Bounds on the magnetization curve of the mixed-spin (1, 1/2) Heisenberg antiferromagnet on a bond-depleted honeycomb lattice, J = (1, 1/4, 1/3, 1)

Spins 1 (A and C sites) and 1/2 (B sites) sit on an infinite honeycomb lattice with 1/12 of its bonds removed. Its 2D cell has eight sites (A1, A2, B1 to B4, C1, C2), and C1(0,1) is C1 shifted by (0,1) cells. Each cell's eleven bonds form four symmetry classes:
class 1, J₁ = 1: A1–A2 (making dimers)
class 2, J₂ = 1/4: B1–B2, B3–B4 (making dimers)
class 3, J₃ = 1/3: B1–C1(0,1), B2–C2, B3–C1, B4–C2 (making three-site paths)
class 4, J₄ = 1: A1–B1, A1–B3, A2–B2(−1,0), A2–B4(−1,1) (making three-site paths)
H = Σ J Sᵢ·Sⱼ − h Σ Sᶻᵢ counts each bond once, with ħ = 1. Bound the ground-state energy per site e at every h ≥ 0, and the field h* at which all spins become polarized.

Decimal bounds and ranges are rounded outwards (lower ends down, upper ends up). Gaps and the trial energy's size come from the rounded bounds.

Let c₁, c₂, c₃, c₄ be the mean of ⟨S·S⟩ over each class, and m that of ⟨Sᶻ⟩, which by site letter is m = (1/4)m(A) + (1/2)m(B) + (1/4)m(C). Then e = (1/8)c₁ + (1/16)c₂ + (1/6)c₃ + (1/2)c₄ − hm. A piece with total spin T has Tᶻ ≤ T, so any rising line under its levels, plotted against T, is an operator inequality in Tᶻ. Averaged over the piece's symmetry copies, it holds for these means in any state. S₁, S₂, … are a piece's spins as listed, and a sum of spins shares its letter with its quantum number.

The bond A1–A2 has levels −2, −1, 1 at T = 0, 1, 2, so c₁ ≥ max[−2, 2m(A) − 2, 4m(A) − 3].
The bond B1–B2 has levels −3/4, 1/4 at T = 0, 1, so c₂ ≥ max[−3/4, 2m(B) − 3/4].
The bond B1–C1(0,1) has levels −1, 1/2 at T = 1/2, 3/2, so c₃ ≥ max[−1, (3/2)m(B) + (3/2)m(C) − 7/4].
The bond B1–A1 likewise gives c₄ ≥ max[−1, (3/2)m(A) + (3/2)m(B) − 7/4].
(a) On the two-arm star {A1, B1, B3}, K = S₂+S₃ and T = S₁+K give S₁·K = (1/2)T(T+1) − (1/2)K(K+1) − 1. Its lowest level for each T is −2, −1, 1 at T = 0, 1, 2, and Tᶻ averages to m(A) + 2m(B). So
  2c₄ ≥ max[−2, m(A) + 2m(B) − 2, 2m(A) + 4m(B) − 3].
(b) On the three-arm star {A1, B1, B3, A2}, K = S₂+S₃+S₄ and T = S₁+K give S₁·K = (1/2)T(T+1) − (1/2)K(K+1) − 1. Its lowest level for each T is −2, −3, −1, 2 at T = 0, 1, 2, 3, and Tᶻ averages to 2m(A) + 2m(B). So
  c₁ + 2c₄ ≥ max[−3, 4m(A) + 4m(B) − 5, 6m(A) + 6m(B) − 7].
(c) On the three-arm star {B1, B2, A1, C1(0,1)}, K = S₂+S₃+S₄ and T = S₁+K give S₁·K = (1/2)T(T+1) − (1/2)K(K+1) − 3/8. Its lowest level for each T is −3/4, −5/4, −7/4, 5/4 at T = 0, 1, 2, 3, and Tᶻ averages to m(A) + 2m(B) + m(C). So
  c₂ + c₃ + c₄ ≥ max[−7/4, 3m(A) + 6m(B) + 3m(C) − 31/4].

Minimizing e under these, with c₁ ≤ 1, c₂ ≤ 1/4, c₃ ≤ 1/2, c₄ ≤ 1/2, |m(A)| ≤ 1, |m(B)| ≤ 1/2 and |m(C)| ≤ 1, gives a broken line:
h | optimal c₁, c₂, c₃, c₄ | optimal m(A), m(B), m(C) | e ≥
0 to 5/8 | −1, 1/4, −1, −1 | 1/2, −1/4, 3/4 | −149/192 − (3/16)h
5/8 to 27/32 | −1, −1/8, −5/8, −1 | 1/2, −1/4, 1 | −283/384 − (1/4)h
27/32 to 13/8 | −34/25, −71/100, −11/50, −41/50 | 8/25, 1/50, 1 | −3173/4800 − (17/50)h
13/8 to 3 | −2, 1/4, 1/2, −1/2 | 0, 1/2, 1 | −77/192 − (1/2)h
3 to 4 | −1, 1/4, 1/2, 0 | 1/2, 1/2, 1 | −5/192 − (5/8)h
above 4 | 1, 1/4, 1/2, 1/2 | 1, 1/2, 1 | 91/192 − (3/4)h
As e is concave in h, and its slope is at least −3/4, only the corners need proof, each by a positive combination of the inequalities. For example:
  h = 0: e = (5/48)c₃ + (3/16)c₄ + (1/8)(c₁ + 2c₄) + (1/16)(c₂ + c₃ + c₄) ≥ −5/48 − 3/16 − 3/8 − 7/64 = −149/192
  h = 13/8: e = (5/32)(−m(C)) + (3/32)(c₁ − 2m(A)) + (1/16)(c₂ − 2m(B)) + (1/12)(2c₃ − 3m(B) − 3m(C)) + (7/32)(2c₄ − m(A) − 2m(B)) + (1/32)(c₁ + 2c₄) ≥ −5/32 − 3/16 − 3/64 − 7/24 − 7/16 − 3/32 = −233/192
  h = 4: e = (5/8)(−m(B)) + (3/4)(−m(C)) + (1/8)(c₁ − 4m(A)) + (1/16)(c₂ − 2m(B)) + (1/12)(2c₃ − 3m(B) − 3m(C)) + (1/2)(c₄ − m(A) − 2m(B)) ≥ −5/16 − 3/4 − 3/8 − 3/64 − 7/24 − 3/4 = −485/192

Trial states give upper bounds. In the cone state the spins have azimuth 0° at A1, 180° at A2, 180° at B1, 0° at B2, 180° at B3, 0° at B4, 0° at C1, 180° at C2 in every cell, and one polar angle θ. So e ≤ −(91/192) sin²θ + (91/192) cos²θ − (3/4)h cos θ, which is least at cos θ = (36/91)h, up to 1.
State 1 has A1, B2, B4 and C1 down and the rest up: c₁ = −1, c₂ = −1/4, c₃ = −1/2, c₄ = −1/2 and m = 0, so e ≤ −91/192.
State 2 has A1, B2 and B4 down and the rest up: c₁ = −1, c₂ = −1/4, c₃ = 0, c₄ = −1/2 and m = 1/4, so e ≤ −25/64 − (1/4)h.
State 3 has each class-1 bond at its lowest level with T = Tᶻ = 0, and the other spins up: c₁ = −2, c₂ = 1/4, c₃ = 1/2, c₄ = 0 and m = 1/2, so e ≤ −29/192 − (1/2)h.
State 4 has each class-1 bond at its lowest level with T = Tᶻ = 1, and the other spins up: c₁ = −1, c₂ = 1/4, c₃ = 1/2, c₄ = 1/4 and m = 5/8, so e ≤ 19/192 − (5/8)h.
State 5 has all spins up: c₁ = 1, c₂ = 1/4, c₃ = 1/2, c₄ = 1/2 and m = 3/4, so e ≤ 91/192 − (3/4)h.

The pieces are added one at a time below. Gaps are relative to 0.473, the size of the trial energy at h = 0. The last column is what the inequalities allow once e is at most the trial energy, before that is rounded.
h | e ≥ from bonds | with (a) | with (b) | with (c) | e ≤ | gap | m over its saturated value
0 | −0.964 | −0.964 | −0.839 | −0.777 | −0.473 (state 1) | 64% | ≤ 0.61
1 | −1.152 | −1.089 | −1.027 | −1.002 | −0.651 (state 3) | 74% | ≤ 0.84
2 | −1.652 | −1.402 | −1.402 | −1.402 | −1.151 (state 3) | 53% | 0.25 to 0.92
3 | −2.152 | −1.902 | −1.902 | −1.902 | −1.776 (state 5) | 27% | 0.54 to 1.00

Above h = 4 the lower bound equals the polarized state's energy, so h* ≤ 4. The cone is lower than that state up to h = 91/36. Small tilts εu, with u = −2, 2, 1, −1, 1, −1, 0, 0 on A1, A2, B1, B2, B3, B4, C1, C2, do better. As Σ(uᵢ − uⱼ)² is 16, 8, 4 and 36 by class, they change a cell's energy by ε²/2 times hΣSᵢuᵢ² − ΣJSᵢSⱼ(uᵢ − uⱼ)² = 10h − 211/6, which is negative for h < 211/60. So 3.516 ≤ h* ≤ 4.000.